The three lowest ³P° levels of Li⁺, with the nucleus screened at κ = 0.04

Two electrons move in continuous space around a fixed nucleus of charge 3. In atomic units,
H = p₁²/2 + p₂²/2 − 3exp(−0.04r₁)/r₁ − 3exp(−0.04r₂)/r₂ + 1/r₁₂.
The ³P° sector has L = 1, odd parity and antisymmetry in the positions of 1 and 2. Its continuum starts at E∞, the screened 1s energy of Li²⁺. Enclose its lowest levels E₁ ≤ E₂ ≤ E₃, relative to the binding energies Bₖ = E∞ − Eₖ, taking the bound on E₄ from a homotopy.

Bounds and the final ranges are rounded outwards (lower ends down, upper ends up), but Ritz values along the path to the nearest. Gaps, shortfalls and margins come from the printed numbers, unless stated otherwise.

The start. Dropping 1/r₁₂ leaves H(0), two electrons in −3exp(−0.04r)/r. Counting nodes in interval arithmetic gives −4.38118953 ≤ E∞ ≤ −4.38118952. Every other orbital lies above −1.1, and twice that exceeds E∞, so below E∞ one electron stays in 1s. Screening raises a level by between 0 and 0.12:
orbital | Coulomb | screened ≥ | Coulomb + 0.12
2p | −1.12500 | −1.00891 | −1.00500
3p | −0.50000 | −0.38944 | −0.38000
4p | −0.28125 | −0.17788 | −0.16125
5p | −0.18000 | −0.08511 | −0.06000
6p | −0.12500 | −0.03951 | −0.00500
7p | −0.09184 | −0.01633 | 0.02816
8p | −0.07031 | −0.00509 | 0.04969
Adding E∞, the lowest ³P° levels of H(0) are at least −5.39010 (1s2p), −4.77063 (1s3p), −4.55907 (1s4p), −4.46630 (1s5p), −4.42070 (1s6p), −4.39752 (1s7p) and −4.38628 (1s8p).

The homotopy. H(t) = H(0) + t/r₁₂ increases with t, so a lower bound on a level holds for all later t. Each step picks a t at which level j is still under the known bound ρ on level j + 1, and bounds level j by Temple's inequality, Eⱼ ≥ ⟨H⟩ − σ²/(ρ − ⟨H⟩), for a function of 147 terms with variance σ². It starts from H(0)'s level 7, and rounds each bound down:
t | known | ⟨H(t)⟩ | σ² | new
0.25 | E₇ ≥ −4.38628 | −4.386579 | 7.52e-8 | E₆ ≥ −4.38684
0.53 | E₆ ≥ −4.38684 | −4.387520 | 4.35e-7 | E₅ ≥ −4.38816
0.845 | E₅ ≥ −4.38816 | −4.389225 | 1.44e-6 | E₄ ≥ −4.39058
So the index falls from 7 to 4.

The lowest Ritz values along the path, in the homotopy's space of 147 terms, with – for those above E∞:
t | E₁ | E₂ | E₃ | E₄ | E₅
0 | −5.39009 | −4.77062 | −4.55907 | −4.46630 | −4.42069
0.25 | −5.22572 | −4.69574 | −4.51719 | −4.44035 | −4.40385
0.5 | −5.07111 | −4.62636 | −4.47880 | −4.41695 | −4.38913
0.75 | −4.92701 | −4.56268 | −4.44408 | −4.39629 | –
1 | −4.79432 | −4.50499 | −4.41323 | – | –

Temple and Lehmann. Take the bound on E₄ as ρ = −4.39058. No level lies between E₃ and ρ, so (H − E₃)(H + 4.39058) ≥ 0. Any ψ with ⟨H⟩ < −4.39058 and variance σ² then gives E₃ ≥ ⟨H⟩ − σ²/(−4.39058 − ⟨H⟩). Temple's bound uses the third Rayleigh–Ritz function, and Lehmann's the function that maximizes the right-hand side, among
ψ = [w₂P(Ω) + w₁P(Ω − 2)] exp(−3r₁ − 0.65r₂) + w₂P(Ω − 2) exp(−4.5r₁ − 4.5r₂) − (1 ↔ 2),
where wⱼ = xⱼ + iyⱼ, and each P(n) is any polynomial of degree n in r₁, r₂, r₁₂ (absent for n < 0). The table gives the Ritz upper bound, that function's variance, the two lower bounds, and the gap from Lehmann to Ritz.
Ω | terms | Ritz | σ² | Temple | Lehmann | gap/B₃ | seconds
1 | 4 | −0.095 | 8.24 | – | – | – | 0.03
2 | 12 | −4.382 | 0.0225 | – | – | – | 0.2
3 | 28 | −4.4078 | 0.01003 | −5.00 | −4.490 | 2.6 | 0.2
4 | 55 | −4.4124 | 0.00201 | −4.505 | −4.425 | 0.39 | 0.7
5 | 96 | −4.4131 | 4.85e-4 | −4.435 | −4.4152 | 0.066 | 2
6 | 154 | −4.41321 | 8.51e-5 | −4.4170 | −4.41347 | 0.0081 | 4
Up to Ω = 2 the Ritz value exceeds −4.39058, so no lower bound is given. Interval arithmetic certifies −4.41347 ≤ E₃ ≤ −4.41321, and the upper bound gives the scale B₃ ≈ 0.03202.

What mattered for E₃. With the space at Ω = 5 restricted in one way at a time, the unrounded bounds lie this far from the unrounded Ritz value at Ω = 6, in units of B₃:
restriction | terms | Ritz above | Lehmann below
full space | 96 | 0.0035 | 0.059
without exp(−4.5r₁ − 4.5r₂) | 76 | 0.0058 | 0.30
no r₁₂ in P | 41 | 0.0069 | 0.83
even powers of r₁₂ in P | 60 | 0.0044 | 0.59
P linear in r₁₂ | 68 | 0.0036 | 0.12
P quadratic in r₁₂ | 84 | 0.0035 | 0.062
only the factor w₂ | 76 | 0.0038 | 0.089

Level 2. The lower bound on E₃, rounded down, now serves as ρ = −4.4135, with
ψ = [w₂P(Ω) + w₁P(Ω − 2)] exp(−3r₁ − 1.1r₂) + w₂P(Ω − 2) exp(−4.5r₁ − 4.5r₂) − (1 ↔ 2).
Ω | terms | Ritz | σ² | Temple | Lehmann | gap/B₂ | seconds
1 | 4 | −4.34 | 0.146 | – | – | – | 0.04
2 | 12 | −4.475 | 0.0650 | −5.6 | −4.73 | 2.1 | 0.2
3 | 28 | −4.499 | 0.0175 | −4.71 | −4.515 | 0.13 | 0.3
4 | 55 | −4.5041 | 0.00438 | −4.553 | −4.5063 | 0.018 | 0.6
5 | 96 | −4.50488 | 7.99e-4 | −4.5137 | −4.50510 | 0.0018 | 1
6 | 154 | −4.504974 | 1.17e-4 | −4.5063 | −4.505000 | 2.1e-4 | 4
Up to Ω = 1 the Ritz value exceeds −4.4135, so no lower bound is given. At Ω = 2, by the unrounded values, Lehmann gives up about 5.3e-4 in ⟨H⟩ to cut σ² from 0.0650 to 0.0153. So −4.505000 ≤ E₂ ≤ −4.504974, and the upper bound gives the scale B₂ ≈ 0.1238.

A certificate of 9 terms:
ψ = (1 − 0.4r₂ + 0.1r₁₂ + 0.17r₂² − 0.025r₁r₂ + 0.027r₁r₁₂ − 0.018r₁₂² − 0.064r₂³ − 0.00054r₁r₂r₁₂) w₂ exp(−3r₁ − 1.1r₂) − (1 ↔ 2)
has ⟨H⟩ ≈ −4.4964 and σ² ≈ 0.00319. Subtracting 0.00319/0.0829 gives E₂ ≥ −4.535, which is 0.24 B₂ short of the upper bound. Refitting without each term in turn, with unrounded coefficients, multiplies the shortfall by 6.2, 3.0, 2.5, 2.2, 1.1, 1.2, 2.2, 9.3, 1.0.

Uncertified moments of three trial functions for E₂, where a cusp is the mean logarithmic slope of ψ at contact:
function | Ritz, Ω = 2 | Lehmann, Ω = 2 | Ritz, Ω = 6
⟨r₁⟩ = ⟨r₂⟩ | 2.541 | 2.513 | 3.332
⟨r₁₂⟩ | 4.632 | 4.573 | 6.197
⟨1/r₁₂⟩ | 0.2960 | 0.2898 | 0.2185
cusp in r₁ (Kato's value: −3) | −3.012 | −3.000 | −3.000

Level 1. The lower bound on E₂ now serves as ρ = −4.505, with
ψ = [w₂P(Ω) + w₁P(Ω − 2)] exp(−3r₁ − 1.7r₂) + w₂P(Ω − 2) exp(−4.5r₁ − 4.5r₂) − (1 ↔ 2).
Ω | terms | Ritz | σ² | Temple | Lehmann | gap/B₁ | seconds
0 | 1 | −4.623 | 0.286 | −7.1 | −7.1 | 6.0 | 0.02
1 | 4 | −4.765 | 0.0690 | −5.04 | −4.90 | 0.33 | 0.03
2 | 12 | −4.7911 | 0.02055 | −4.863 | −4.7991 | 0.019 | 0.1
3 | 28 | −4.79401 | 0.00324 | −4.806 | −4.79491 | 0.0022 | 0.3
4 | 55 | −4.794303 | 3.09e-4 | −4.7954 | −4.794395 | 2.2e-4 | 0.6
5 | 96 | −4.794323 | 2.93e-5 | −4.79443 | −4.794336 | 3.1e-5 | 2
6 | 154 | −4.7943248 | 2.06e-6 | −4.7943320 | −4.7943262 | 3.4e-6 | 4
At Ω = 2, by the unrounded values, Lehmann gives up about 0.0040 in ⟨H⟩ to cut σ² from 0.02055 to 0.00337. So −4.7943262 ≤ E₁ ≤ −4.7943248, and the upper bound gives the scale B₁ ≈ 0.4131.

A certificate of 8 terms:
ψ = (1 + 0.44r₂ + 0.21r₁₂ − 0.13r₁r₂ + 0.13r₁r₁₂ − 0.03r₁₂² + 0.12r₂³) w₂ exp(−3r₁ − 1.7r₂) + (0.011r₁₂) w₁ exp(−3r₁ − 1.7r₂) − (1 ↔ 2)
has ⟨H⟩ ≈ −4.79335 and σ² ≈ 0.00157. Subtracting 0.00157/0.28835 gives E₁ ≥ −4.7988, which is 0.011 B₁ short of the upper bound. Refitted without each term in turn, the shortfall grows by factors of 48, 12, 5.6, 2.5, 2.5, 1.9, 20, 1.1.

Where the slack in E₁ is. By quadrature, each range of the larger distance holds these shares of the Ritz function's probability and variance:
max(r₁, r₂) | probability at Ω = 5 | σ² at Ω = 2 | σ² at Ω = 5
below 0.2 | < 0.1% | 12.2% | 36.1%
0.2 to 0.6 | 0.8% | 49.6% | 22.2%
0.6 to 2 | 42.1% | 23.7% | 18.5%
2 to 6 | 56.6% | 14.1% | 17.9%
above 6 | 0.5% | 0.4% | 5.3%

What the starting level buys:
start at t = 0 | steps in t | E₄ ≥ | margin over E₃'s upper bound, in B₃
E₄ ≥ −4.4663 | none | −4.4663 | too low
E₅ ≥ −4.4207 | 0.45 | −4.42256 | too low
E₆ ≥ −4.39752 | 0.345, 0.705 | −4.40086 | 0.39
E₇ ≥ −4.38628 | 0.25, 0.53, 0.845 | −4.39058 | 0.71

What follows. One unit of energy is about 27.211 eV, and the approximate values come from the lower ends. The last 2 columns show how far each lower bound falls short of the best upper one, divided by that level's scale.
k | Bₖ | ≈ Bₖ in eV | H(0) | Lehmann
1 | 0.4131352 to 0.4131367 | 11.2 | 1.4 | 3.4e-6
2 | 0.123784 to 0.123811 | 3.37 | 2.1 | 2.1e-4
3 | 0.03202 to 0.03229 | 0.871 | 4.6 | 0.0081
Any fourth ³P° level is bound by at most 0.0094.